Exactly solvable pieces for the SU(3) Heisenberg model on the pendant-spin triakis triangular lattice, J = (1, 1, 1, 1)

SU(3) spins, each with three colours, sit on the infinite triakis triangular lattice with one extra site hanging from every site. Its 2D cell has six sites (A, B1, B2, C, D1, D2), and A(1,0) is A shifted by (1,0) cells. Each cell's twelve bonds form four symmetry classes:
class 1, J₁ = 1: A–A(1,0), A–A(0,1), A–A(1,−1) (making a connected net)
class 2, J₂ = 1: A–B1, A–B1(−1,0), A–B1(0,−1), A–B2, A–B2(1,0), A–B2(0,1) (making a connected net)
class 3, J₃ = 1: A–C (to the pendant sites, making dimers)
class 4, J₄ = 1: B1–D1, B2–D2 (to the pendant sites, making dimers)
H = Σ J Pᵢⱼ counts each bond once, and Pᵢⱼ swaps two sites' colours. Bound the ground-state energy per site, e.

Decimal bounds are rounded outwards (lower ones down, upper ones up). Gaps and percentages come from the printed numbers.

Let pₖ be the mean of ⟨P⟩ over class k. The classes have 1/2, 1, 1/6 and 1/3 bonds per site, so e = (1/2)p₁ + p₂ + (1/6)p₃ + (1/3)p₄. An operator inequality on a small piece, averaged over its symmetry copies, constrains p₁, p₂, p₃ and p₄ in any state. Minimizing e under such constraints gives a lower bound. A piece's sites are numbered as listed. The sum C of all swaps within a set equals Σ (column − row) over the boxes of its Young diagram, which has at most three rows, and subsets' diagrams combine by the Littlewood–Richardson rule. Diagrams are given by row lengths, in the order of the C terms.

Single bonds allow −1 ≤ p₁, p₂, p₃, p₄ ≤ 1, so e ≥ −2, with the optimum p = (−1, −1, −1, −1).

Stars.
(a) On the seven-arm star {A, B1, B2, C, B1(−1,0), B1(0,−1), B2(1,0), B2(0,1)}, P₁₂+P₁₃+P₁₄+P₁₅+P₁₆+P₁₇+P₁₈ = C(1…8) − C(2…8) has minimum −2, at [4,3,1] [4,3] (C = 4, 6), [5,2,1] [5,2] (C = 7, 9) and [6,1,1] [6,1] (C = 12, 14), and next −1. Its bonds 1–2, 1–3, 1–5, 1–6, 1–7, 1–8 (class 2) and 1–4 (class 3) give 6p₂ + p₃ ≥ −2, which the last optimum's −7 violates.
(b) On the 13-arm star {A, B1, B2, C, A(1,0), A(−1,0), A(0,1), A(0,−1), B1(−1,0), B1(0,−1), B2(1,0), B2(0,1), A(1,−1), A(−1,1)}, the sum of the 13 swaps = C(1…14) − C(2…14) has minimum −2, at [7,6,1] [7,6] (C = 28, 30), [8,5,1] [8,5] (C = 31, 33), [9,4,1] [9,4] (C = 36, 38) and others, and next −1. Its six class-1, six class-2 and one class-3 bonds give 6p₁ + 6p₂ + p₃ ≥ −2, which the last optimum's −13 violates.
By p₄ ≥ −1, (a) and (b), e = (1/3)p₄ + (1/12)(6p₂ + p₃) + (1/12)(6p₁ + 6p₂ + p₃) ≥ −1/3 − 1/6 − 1/6 = −2/3, now at p = (0, −1/3, 0, −1).

Simplices.
(c) On the tetrahedron {A, B1, A(1,0), A(0,1)}, P₁₂+P₁₃+P₁₄+P₂₃+P₂₄+P₃₄ = C(1…4) has minimum −2, at [2,1,1], and next 0, at [2,2]. Its bonds 1–3, 1–4, 3–4 (class 1) and 1–2, 2–3, 2–4 (class 2) give 3p₁ + 3p₂ ≥ −2, which the last optimum's −1 satisfies.
They gain nothing, as p = (0, −1/3, 0, −1) still satisfies all 3 inequalities kept for these pieces. The others are 3p₁ ≥ −3, from equal weights on the triangle {A, A(1,0), A(0,1)}; and p₁ + 2p₂ ≥ −3, from equal weights on the triangle {A, B1, A(0,1)}.

Complete multipartite pieces.
(d) On the square {A, A(1,0), B1, B2(1,0)} (opposite corners first), P₁₃+P₁₄+P₂₃+P₂₄ = C(1…4) − C(3,4) − C(1,2) has minimum −2, at [2,1,1] [2] [1,1] (C = −2, 1, −1) and [2,2] [2] [2] (C = 0, 1, 1), up to swapping like groups of sites, and next 0, for example at [2,1,1] [1,1] [1,1] (C = −2, −1, −1). Its four bonds of class 2 give 4p₂ ≥ −2, which the last optimum's −4/3 satisfies.
They gain nothing, as p = (0, −1/3, 0, −1) still satisfies all 6 inequalities kept for these pieces. The others aren't listed here.

Pieces with weighted inner bonds gain nothing, as p = (0, −1/3, 0, −1) still satisfies all 37 inequalities kept for these pieces, which aren't listed here.

Trial states give upper bounds.
A group of n sites, antisymmetrized in n colours, has P = −1 inside. Between groups of n and m sites with s colours in common, ⟨P⟩ = s/(nm).
Colour {A, C} with 1,2, {B1, D1} with 1,3 and {B2, D2} with 1,3, and repeat in every cell. Then p₁ = 1/2, p₂ = 1/4, p₃ = −1 and p₄ = −1, so e ≤ 0.
Random colours have e = 2/3, and the trial state gains 2/3 on that.

Each row keeps the pieces above it, except in the last column. Gaps run from the exact fractions above to the 0 of the trial state, relative to that gain.
pieces added | inequalities kept for these pieces (the strongest for each left side) | e ≥ | gap | e ≥ from these and single bonds
single bonds | 8 | −2.0000 | 300% | −2.0000
stars | 16 | −0.6667 | 100% | −0.6667
simplices | 3 | −0.6667 | 100% | −1.3334
complete multipartite pieces | 6 | −0.6667 | 100% | −1.1000
pieces with weighted inner bonds | 37 | −0.6667 | 100% | −0.8889
The last column also rests on:
  5p₁ + 4p₂ ≥ −3, from equal weights on the complete multipartite graph of 1 + 1 + 4 sites {A, A(1,0), B1, A(0,1), B2(1,0), A(1,−1)}
  −3p₁ + 9p₂ ≥ −6, from weights 3 (1–2, 1–3, 1–4) and −1 (2–3, 2–4, 3–4) on the tetrahedron {B1, A, A(1,0), A(0,1)}
  6p₁ + 9p₂ + 3p₄ ≥ −6, from weights 3 (1–2, 1–3, 1–4, 1–5) and 2 (3–4, 3–5, 4–5) on the 5-site piece {B1, D1, A, A(1,0), A(0,1)}
  for simplices, e = (1/2)p₂ + (1/6)p₃ + (1/3)p₄ + (1/6)(3p₁ + 3p₂) ≥ −1/2 − 1/6 − 1/3 − 1/3 = −4/3
  for complete multipartite pieces, e = (1/6)p₃ + (1/3)p₄ + (3/20)(4p₂) + (1/10)(5p₁ + 4p₂) ≥ −1/6 − 1/3 − 3/10 − 3/10 = −11/10
  for pieces with weighted inner bonds, e = (1/6)p₃ + (1/18)p₄ + (1/54)(−3p₁ + 9p₂) + (5/54)(6p₁ + 9p₂ + 3p₄) ≥ −1/6 − 1/18 − 1/9 − 5/9 = −8/9
Of the inequalities kept in all rows together, 53 aren't printed above, as no bound in the table needs them.

So −0.6667 ≤ e ≤ 0.0000. The trial state leaves slack 0 in p₄ ≥ −1, 5/2 in (a) and 11/2 in (b). Multiplied by 1/3, 1/12 and 1/12, that is 0%, 31% and 69% of the gap of 2/3. With e ≤ 0, single bonds and the lettered inequalities force p₂ ≥ −0.500.

With unweighted pieces alone, the bound depends on the number of colours as follows:
colours | inequalities that decide | e ≥
2 | 2p₁ + p₃ ≥ −1 (three-arm star); 3p₂ + p₄ ≥ −1 (four-arm star); 6p₁ + p₃ ≥ −1 (seven-arm star) | −1/2
3 | p₄ ≥ −1 (bond); 6p₂ + p₃ ≥ −2 (seven-arm star); 6p₁ + 6p₂ + p₃ ≥ −2 (13-arm star) | −2/3
4 | p₄ ≥ −1 (bond); 6p₂ + p₃ ≥ −3 (seven-arm star); 6p₁ + 6p₂ + p₃ ≥ −3 (13-arm star) | −5/6
5 | p₄ ≥ −1 (bond); 6p₂ + p₃ ≥ −4 (seven-arm star); 6p₁ + 6p₂ + p₃ ≥ −4 (13-arm star) | −1
6 | p₄ ≥ −1 (bond); 6p₂ + p₃ ≥ −5 (seven-arm star); 6p₁ + 6p₂ + p₃ ≥ −5 (13-arm star) | −7/6
8 | p₂ ≥ −1 (bond); p₃ ≥ −1 (bond); p₄ ≥ −1 (bond); 6p₁ + 6p₂ + p₃ ≥ −7 (13-arm star) | −3/2